Anticommutation bounds for the XY model on an 11-site fragment of the body-centred cubic lattice

With Pauli matrices X, Y, Z on 11 sites, H is the sum of
3XᵢXⱼ − YᵢYⱼ on i–j = 1–5, 2–6, 3–7, 3–8, 4–8, 4–9, 5–7, 5–8, 6–8, 6–9, 7–10, 8–10, 8–11, 9–11
Bound its lowest eigenvalue E₀.

Bounds, including those on the stars' eigenvalues, are rounded outwards (lower ones down, upper ones up). Percentages come from the printed bounds.

The 28 terms alone give E₀ ≥ −14×3 − 14×1 = −56. If strings P anticommute in pairs, (Σ cP)² = Σ c². Split H into such groups, and add up their minima:
  3X₁X₅ − Y₅Y₇ ≥ −√10
  −Y₁Y₅ + 3X₅X₈ ≥ −√10
  3X₂X₆ − Y₆Y₉ ≥ −√10
  −Y₂Y₆ + 3X₆X₉ ≥ −√10
  3X₃X₇ − Y₇Y₁₀ ≥ −√10
  −Y₃Y₇ + 3X₇X₁₀ ≥ −√10
  3X₃X₈ − Y₆Y₈ ≥ −√10
  −Y₃Y₈ + 3X₈X₁₁ ≥ −√10
  3X₄X₈ − Y₈Y₁₀ ≥ −√10
  −Y₄Y₈ + 3X₆X₈ ≥ −√10
  3X₄X₉ − Y₉Y₁₁ ≥ −√10
  −Y₄Y₉ + 3X₉X₁₁ ≥ −√10
  3X₅X₇ − Y₅Y₈ ≥ −√10
  3X₈X₁₀ − Y₈Y₁₁ ≥ −√10
So E₀ ≥ −14×√10 ≥ −44.272.

Or split H into stars, each with half of each of one site's bonds. Their lowest eigenvalues are at least −2 for {1,2}, −3.163 for {3,4,10,11}, −4.646 for {5,6,7,9} and −9.103 for {8}, so E₀ ≥ −44.339.

From above, take a stabilizer state with X₁X₅ = X₂X₆ = X₃X₇ = X₃X₈ = X₄X₈ = X₄X₉ = X₅X₇ = X₆X₈ = X₇X₁₀ = X₈X₁₁ = −1. Then X₅X₈ = X₃X₇·X₃X₈·X₅X₇ = −1, X₆X₉ = X₄X₈·X₄X₉·X₆X₈ = −1, X₈X₁₀ = X₃X₇·X₃X₈·X₇X₁₀ = −1 and X₉X₁₁ = X₄X₈·X₄X₉·X₈X₁₁ = −1. The other 14 terms average 0, as each anticommutes with one of these (Y₁Y₅ with X₅X₇, Y₂Y₆ with X₆X₈, Y₃Y₇ with X₃X₈, Y₃Y₈ with X₃X₇, Y₄Y₈ with X₃X₈, Y₄Y₉ with X₄X₈, Y₅Y₇ with X₁X₅, Y₅Y₈ with X₁X₅, …). So E₀ ≤ −14×3 = −42.

A Lanczos vector on 2048 states certifies E₀ ≤ −42.64143. Relative to that upper bound, the groups are 3.8% off, the stars 4.0% and the stabilizer state 1.5%. A moment bound minimizes ⟨H⟩ requiring only ⟨O†O⟩ ≥ 0, for O in the span of 1 and:
  the 33 single Paulis (63 moments after symmetry): no gain over −56
  the 28 terms, knowing only which anticommute (Lovász): E₀ ≥ −44.272, 3.8% off
  the terms, with their true products (94 moments): E₀ ≥ −44.272, 3.8% off
  + all strings on a site or bond (375 moments, 0.3 s): E₀ ≥ −42.749, 0.25% off
  + products of touching terms (838 moments, 3 s): E₀ ≥ −42.6442, 0.0065% off
  + products of any two terms (1910 moments, 45 s): E₀ ≥ −42.6416, <0.001% off

Uncertified means of each type of term:
term | Lovász | last relaxation | a ground state
XX | −0.949 | −0.984 | −0.984
YY | 0.316 | 0.093 | 0.093